11 repelling beads joined by 18 springs

Classical beads a to k move in three dimensions. Each of the springs ab, ac, ad, ak, bc, be, cd, ci, de, ef, fg, fh, fj, gh, gj, gk, hi, ij has the energy r²/2, and each of the 55 pairs of beads adds −ln r, r being their distance. Springs can cross. Enclose the lowest energy E₀.

Bounds are rounded outwards (lower ones down, upper ones up), the best c down, and energies in other dimensions up. Unless stated otherwise, gaps come from the printed bounds.

For any w > 0, −ln r ≥ m(w) − wr²/2 with m = (1 + ln w)/2, and equality at w = 1/r². Giving each pair a weight w leaves Σ m(w) plus a quadratic form in the positions, with the matrix Ω = L − L(w), where L is the springs' graph Laplacian and L(w) that of the weights. So Ω ⪰ 0 proves E₀ ≥ Σ m(w).

Equal weights. The degrees are 4, 3, 4, 3, 3, 4, 4, 3, 3, 3, 2, and det(λ − L) = λ(λ − 3)²(λ − 5)²(λ³ − 9λ² + 20λ − 11)(λ³ − 11λ² + 36λ − 33). Its lowest nonzero root, 0.834, must cover the eigenvalue 11w of L(w), so w = 0.07581 (rounded down) and E₀ ≥ −43.44.

Paths. There are 18, 23, 14 pairs at graph distances D = 1, 2, 3. Try w = c/D². By Cauchy–Schwarz a pair's r² is at most D times the sum of r² along a shortest path, so it loads each spring there by c/D, shared equally among such paths. The loads, divided by c, are
ci ef: 1 + 5/2 + 5/3 = 5.1667
ak gk: 1 + 4/2 + (11/3)/3 = 4.2222
be de hi ij: 1 + (7/3)/2 + (8/3)/3 = 3.0556
ac fg: 1 + 2/2 + (5/3)/3 = 2.5556
bc cd fh fj: 1 + (11/6)/2 + (3/2)/3 = 2.4167
ab ad gh gj: 1 + (11/6)/2 + (7/6)/3 = 2.3056
Loads up to 1 keep Ω ⪰ 0, so c ≈ 0.1935. The unrounded c gives m ≈ −0.3211, −1.0143, −1.4197 and E₀ ≥ −48.99. Testing Ω directly allows c = 0.3174, for −35.39.

Free weights. E is convex in the Gram matrix of the beads, so its minimum in 10 dimensions is easy to find, and its unrounded distances give the best w, here rounded down.
pairs | D | r | w | m | r in 3D
ab ad gh gj | 1 | 1.401 | 0.509 | 0.1623 | 1.23–1.57
ac fg | 1 | 1.360 | 0.54 | 0.1919 | 1.32
ak gk | 1 | 2.272 | 0.193 | −0.3225 | 2.28
bc cd fh fj | 1 | 1.394 | 0.514 | 0.1672 | 1.16–1.64
be de hi ij | 1 | 1.643 | 0.37 | 0.0029 | 1.45–1.77
ci ef | 1 | 2.698 | 0.137 | −0.4939 | 2.71
ae gi | 2 | 2.147 | 0.216 | −0.2662 | 2.18
ag | 2 | 3.854 | 0.0673 | −0.8493 | 3.89
ai eg | 2 | 3.554 | 0.0791 | −0.7685 | 3.60
bd hj | 2 | 1.270 | 0.62 | 0.2610 | 1.13
bf ch cj df | 2 | 3.905 | 0.0655 | −0.8629 | 3.78–4.01
bi di eh ej | 2 | 3.771 | 0.0703 | −0.8275 | 3.73–3.97
bk dk hk jk | 2 | 3.346 | 0.0893 | −0.7079 | 3.10–3.63
ce fi | 2 | 1.856 | 0.29 | −0.1189 | 1.81
ck fk | 2 | 2.905 | 0.118 | −0.5685 | 2.84
af cg | 3 | 3.728 | 0.0719 | −0.8162 | 3.69
ah aj bg dg | 3 | 4.426 | 0.051 | −0.9880 | 4.32–4.64
bh bj dh dj | 3 | 4.740 | 0.0445 | −1.0561 | 4.79–4.91
cf | 3 | 3.330 | 0.0901 | −0.7034 | 3.22
ei | 3 | 3.118 | 0.102 | −0.6414 | 3.15
ek ik | 3 | 3.185 | 0.0985 | −0.6588 | 3.22
Ω has the diagonal 1.713, 0.622, 1.594, 0.622, 1.197, 1.594, 1.713, 0.622, 1.197, 0.622, 0.824, and exact elimination finds only the positive pivots 1.71, 0.481, 0.677, 0.004, 0.280, 0.02, 1.25, 0.004, 0.004, 0.001. So E₀ ≥ −25.76. Weights of 14 digits (0.01 s) give −25.72, and with the best of 150 descents in 3D,
−25.72 ≤ E₀ ≤ −25.40.

Relative to the spring energy, which the virial theorem fixes at 27.5, the gap is 66% with equal weights, 86% with paths, 36% with the best c and 1.2% with free weights. The relaxed optimum spans 5 dimensions (numerically), with Σx² = 36.0, 7.17, 3.45, 0.806, 0.806 along its principal axes. The trial has Σx² = 37.1, 7.77, 4.06. Of the gap, from unrounded values, 6.4% is the quadratic form Ω, and the tangents lose 93.6%, led by the rows of bc (38.3%), ab (19.2%) and be (12.4%). The best energies found in 1D (−14.93) and in 2D (−23.91) obey the same bound.